Effective mass along ∇z from the ground state's density, in a rhombohedral lattice with space group R3̄m

In the infinite continuum, H = −∇² + (∇²√ρ)/√ρ has ground state √ρ, where

ρ = 1 + 0.25 C₁ − 0.15 C₂
C₁ = cos 3z
C₂ = cos(x − 2z) + cos(y + 2z) + cos(x − y + 2z)

The coordinates are the phases of the reciprocal basis vectors, in which ∇² = ∂x² + ∂x∂y + ∂y² + 0.1∂z². For small k along ∇z the lowest band is φ|k|². Bound φ = m/m*, which is also a mean-field condensate's superfluid fraction at this density.

Bounds are rounded outwards (lower ones down, upper ones up). Percentages come from the printed numbers.

For periodic u, the state √ρ exp(iκ(z + u)) has energy κ²J, where J = ⟨ρ|∇(z + u)|²⟩ is a mean over the cell. The best u is exact to order κ², so φ = min J/0.1. Subdivision and a term-by-term estimate prove 0.3 ≤ ρ ≤ 1.57, so φ ≥ 0.3. By Cauchy–Schwarz, any conserved current also gives a lower bound. A uniform one gives φ ≥ 1/⟨1/ρ⟩ ≥ 0.92, and straight streamlines (Leggett) the mean of each line's harmonic mean, φ ≥ 0.92. At fixed z, ρ averages to 1 + 0.25 cos 3z, so the best u(z) gives the harmonic mean of that, φ ≤ 0.969.

Any u has a residual r = ∇·ρ∇(z + u), and correcting it would lower J by exactly ⟨r (−∇·ρ∇)⁻¹ r⟩. Replacing ρ there by its extremes puts the minimum between J − R/0.3 and J − R/1.57, where R = ⟨r (−∇²)⁻¹ r⟩. These seven waves are needed, with −∇²f = tf:

wave | t | mean square
f₁ = sin 3z | 0.9 | 1/2
f₂ = sin(x − 2z) − sin(y + 2z) − sin(x − y + 2z) | 1.4 | 3/2
f₃ = sin(x + z) − sin(y − z) − sin(x − y − z) | 1.1 | 3/2
f₄ = sin(x + 4z) − sin(y − 4z) − sin(x − y − 4z) | 2.6 | 3/2
f₅ = sin(x − 5z) − sin(y + 5z) − sin(x − y + 5z) | 3.5 | 3/2
f₆ = sin 6z | 3.6 | 1/2
f₇ = sin(2x − 4z) − sin(2y + 4z) − sin(2x − 2y + 4z) | 5.6 | 3/2

∇z·∇C₁ = −0.3 f₁ and ∇z·∇C₂ = 0.2 f₂. So u = 0 has r = −0.075 f₁ − 0.03 f₂ and R = 0.075²×(1/2)/0.9 + 0.03²×(3/2)/1.4 ≈ 0.004089, giving 0.863 ≤ φ ≤ 0.974, which gains nothing from below. Next vary u in f₁ and f₂.

−∇·(C₁∇f₁) = (9/10) f₆
−∇·(C₂∇f₁) = (3/20) f₃ − (3/4) f₅
−∇·(C₁∇f₂) = (2/5) f₃ + f₅
−∇·(C₂∇f₂) = −(13/10) f₄ + (7/5) f₇

With coefficients c₁ and c₂, J = 0.1 + 0.075 c₁ + 0.09 c₂ + 0.45 c₁² + 2.1 c₂². Near its minimum, u = −0.083 f₁ − 0.021 f₂ has J ≈ 0.09591 and
r = −0.0003 f₁ − 0.0006 f₂ + 0.0002325 f₃ + 0.004095 f₄ + 0.0145875 f₅ + 0.018675 f₆ − 0.00441 f₇.
Then R ≈ 0.000155 (its largest parts being 59% from f₅, 31% from f₆ and 6.2% from f₄), so 0.9539 ≤ φ ≤ 0.9582. The best u has the symmetry of ∇z·∇ρ, and all such waves up to a cutoff give:

symmetrized waves in u | J/0.1 ≤ | φ ≥ | φ ≤ | width/(1 − φ) | time
3 with t ≤ 1.4 | 0.9592 | 0.9538 | 0.9582 | 10% | 0.9 ms
7 with t ≤ 3.9 | 0.95747 | 0.95693 | 0.95737 | 1.0% | 0.9 ms
16 with t ≤ 7.4 | 0.957305 | 0.957190 | 0.957283 | 0.22% | 0.9 ms
36 with t ≤ 14.4 | 0.9572631 | 0.9572590 | 0.9572623 | 0.0077% | 5 ms
80 with t ≤ 26.4 | 0.95726146 | 0.95726122 | 0.95726142 | 0.00047% | 2 ms

So 1.04464671 ≤ m*/m ≤ 1.04464694. Second order in ρ − 1 gives 1 − 0.004089/0.1, which is provably too high, by about 4.3% of 1 − φ. Along ∇x, φ lies in [0.9874, 0.9875], so that direction is lighter.

Changing the modulation gives:

ρ | second order | certified φ
1 + 0.125 C₁ − 0.075 C₂ | 0.9898 | [0.9896, 0.9897]
1 − 0.15 C₂ | 0.9904 | [0.9901, 0.9902]
1 + 0.25 C₁ | 0.9688 | [0.9682, 0.9683]